Casimir bounds for spins 1 and 2 on a sawtooth ring of 3 triangles

Sites 1, 3, 5 have spin s = 1; sites 2, 4, 6 have spin s = 2. H = Σ J Sᵢ·Sⱼ over 9 bonds:
J = 1 on 1–2, 1–3, 1–5, 1–6, 2–3, 3–4, 3–5, 4–5, 5–6
Bound E₀, the lowest of its 3375 energies, by splitting H into solvable pieces.

Bounds are rounded outwards (lower ones down, upper ones up). Gaps, the slack and its shares come from the printed numbers.

If H is a sum of pieces, E₀ is at least the sum of their lowest eigenvalues. S(A) sums the spins on the sites A, so S(A)² = Σ s(s+1) + 2Σ Sᵢ·Sⱼ. Two such spins of sizes a and b, coupled to c (written a ⊗ b → c), have S(A)·S(B) = [c(c+1) − a(a+1) − b(b+1)]/2. Images are under the 6 symmetries generated by (2 6)(3 5) and (1 3)(4 6).

Minimizing each bond, E₀ ≥ −6×1×(2 + 1) − 3×1×(1 + 1) = −24. That would need S₁·S(2,3,5,6) = −2×3 − 2×2 = −10, below its minimum −7.

A star is a site with some of its neighbours. A linear program shares the couplings among stars:
  0.5 S₁·S(2,3,6) ≥ −0.5×1×(5 + 1) = −3; likewise S₁·S(2,5,6), S₃·S(1,2,4), S₃·S(2,4,5), S₅·S(1,4,6) and S₅·S(3,4,6)
Pairs in several pieces get their full J: 2×0.5 = 1 on 1–2, 1–3 (and pairs equivalent by symmetry). So E₀ ≥ −6×3 = −18. No weights do better: ⟨Sᵢ·Sⱼ⟩ = −2.5 on 1–2, 1–6, 2–3, 3–4, 4–5, 5–6; −1 on 1–3, 1–5, 3–5 obeys all such inequalities at this energy. But it makes S(1,2,3)² = 10 + 2×(−2×2.5 − 1) = −2, below its minimum 0.

Adding triangles:
  0.5 S(1,2,3)² ≥ 0; likewise S(1,5,6)² and S(3,4,5)²
Subtract the squares' s(s+1) terms, 3×2 + 1.5×6 = 15. So E₀ ≥ −15. Bicliques such as S(1,3)·S(2,5) gain nothing.

S(A)², S(B)² and S(A)·S(B) commute, so mixed pieces are solvable too, bonded or not:
  0.316 S(1,3,5)·S(2,4,6) + 0.367 S(1,3,5)² + 0.053 S(2,4,6)² is least at 3 ⊗ 6 → 3: 0.316×(−21) + 0.367×12 + 0.053×42 = −0.006
  0.03 S₁·S(2,3,5,6) + 0.005 S(2,3,5,6)² is least at 1 ⊗ 3 → 2: 0.03×(−4) + 0.005×12 = −0.06 [3 images]
  0.208 S₁·S(2,3,6) + 0.026 S(2,3,6)² is least at 1 ⊗ 4 → 3: 0.208×(−5) + 0.026×20 = −0.52 [6 images]
  −0.22 S(1,2)·S(4,5) + 0.088 S(1,2)² + 0.088 S(4,5)² is least at 3 ⊗ 3 → 6: −0.22×9 + 0.088×12 + 0.088×12 = 0.132 [3 images]
Pairs in several pieces get their full J: 0.316 + 2×0.208 + 0.176 + 0.052 + 0.03 + 0.01 = 1 on 1–2; 0.734 + 2×0.208 + 2×0.03 + 0.01 − 0.22 = 1 on 1–3; 0.316 + 2×0.052 + 2×0.01 − 2×0.22 = 0 on 1–4; 0.106 + 2×0.052 + 0.01 − 0.22 = 0 on 2–4 (and pairs equivalent by symmetry). Subtract the squares' s(s+1) terms, 1.815×2 + 1.029×6 = 9.804. So E₀ ≥ −0.006 − 3×0.06 − 6×0.52 + 3×0.132 − 9.804 = −12.714.

Any state's mean energy bounds E₀ from above. A collinear state with 2, 4, 6 down frustrates 1–3, 1–5, 3–5 and gives −6×2 + 3×1 = −9. In a coupled state Sᵢ acts as gᵢS(A) (projection theorem), with g = 1 at first. Joining A to B adds the energy K times the product S(A)·S(B), where K = Σ J gᵢgⱼ over the bonds between them:
  Align S(2,6) to 4: g = 1/2.
  Align S(3,5) to 2: g = 1/2, inner bonds 1×1 = 1.
  S₁ with S(2,6), 1 ⊗ 4 → 3: product (12 − 2 − 20)/2 = −5, K = 2×1×(1/2) = 1, energy −5; g scales by (2 − 5)/12 = −1/4 and 5/4.
  S(1,2,6) with S₄, 3 ⊗ 2 → 5: product (30 − 12 − 6)/2 = 6, K = 0, energy 0; g scales by (12 + 6)/30 = 3/5 and 2/5.
  S(1,2,4,6) with S(3,5), 5 ⊗ 2 → 3: product (12 − 30 − 6)/2 = −12, K = 2×1×(−3/20)×(1/2) + 2×1×(3/8)×(1/2) + 2×1×(2/5)×(1/2) = 0.625, energy −7.5.
So E₀ ≤ 1 − 5 − 7.5 = −11.5, with S = 3.

method | certified E₀ | relative gap to −12.390
9 bonds | ≥ −24.000 | 94%
+ 36 stars | ≥ −18.000 | 45%
+ 4 triangles | ≥ −15.000 | 21%
+ 3 bicliques | ≥ −15.000 | 21%
13 pieces as above | ≥ −12.714 | 2.6%
best mixed pieces found (<0.1 s) | ≥ −12.711 | 2.6%
SDP, ⟨O†O⟩ ≥ 0 for O linear in the spins (4 moments, <0.1 s) | ≥ −15.001 | 21%
SDP, O quadratic (30 moments, <0.1 s) | ≥ −12.520 | 1.0%
collinear | ≤ −9.000 | 27%
coupled | ≤ −11.500 | 7.2%
diagonalization (blocks ≤ 93, <0.1 s) | −12.391 to −12.390 | 0

Uncertified ⟨Sᵢ·Sⱼ⟩, averaged over images, in the ground state (coupled state in brackets): −2.38 (−2.38) on 1–2, 0.62 (0.93) on 1–3. The last split's slack, −12.39 + 12.714 = 0.324, divides among its pieces by how far their means in that state (from unrounded correlations) exceed their minima:
piece | mean | minimum | share with images
−0.22 S(1,2)·S(4,5) + 0.088 S(1,2)² + 0.088 S(4,5)² | 0.203 | 0.132 | 66%
0.208 S₁·S(2,3,6) + 0.026 S(2,3,6)² | −0.5079 | −0.52 | 22%
0.316 S(1,3,5)·S(2,4,6) + 0.367 S(1,3,5)² + 0.053 S(2,4,6)² | 0.020 | −0.006 | 8%
0.03 S₁·S(2,3,5,6) + 0.005 S(2,3,5,6)² | −0.0560 | −0.06 | 4%

Diagonalization finds S = 3 for the ground state. It puts other total spins, led by 2, above −11.126, so at least 1.264 higher.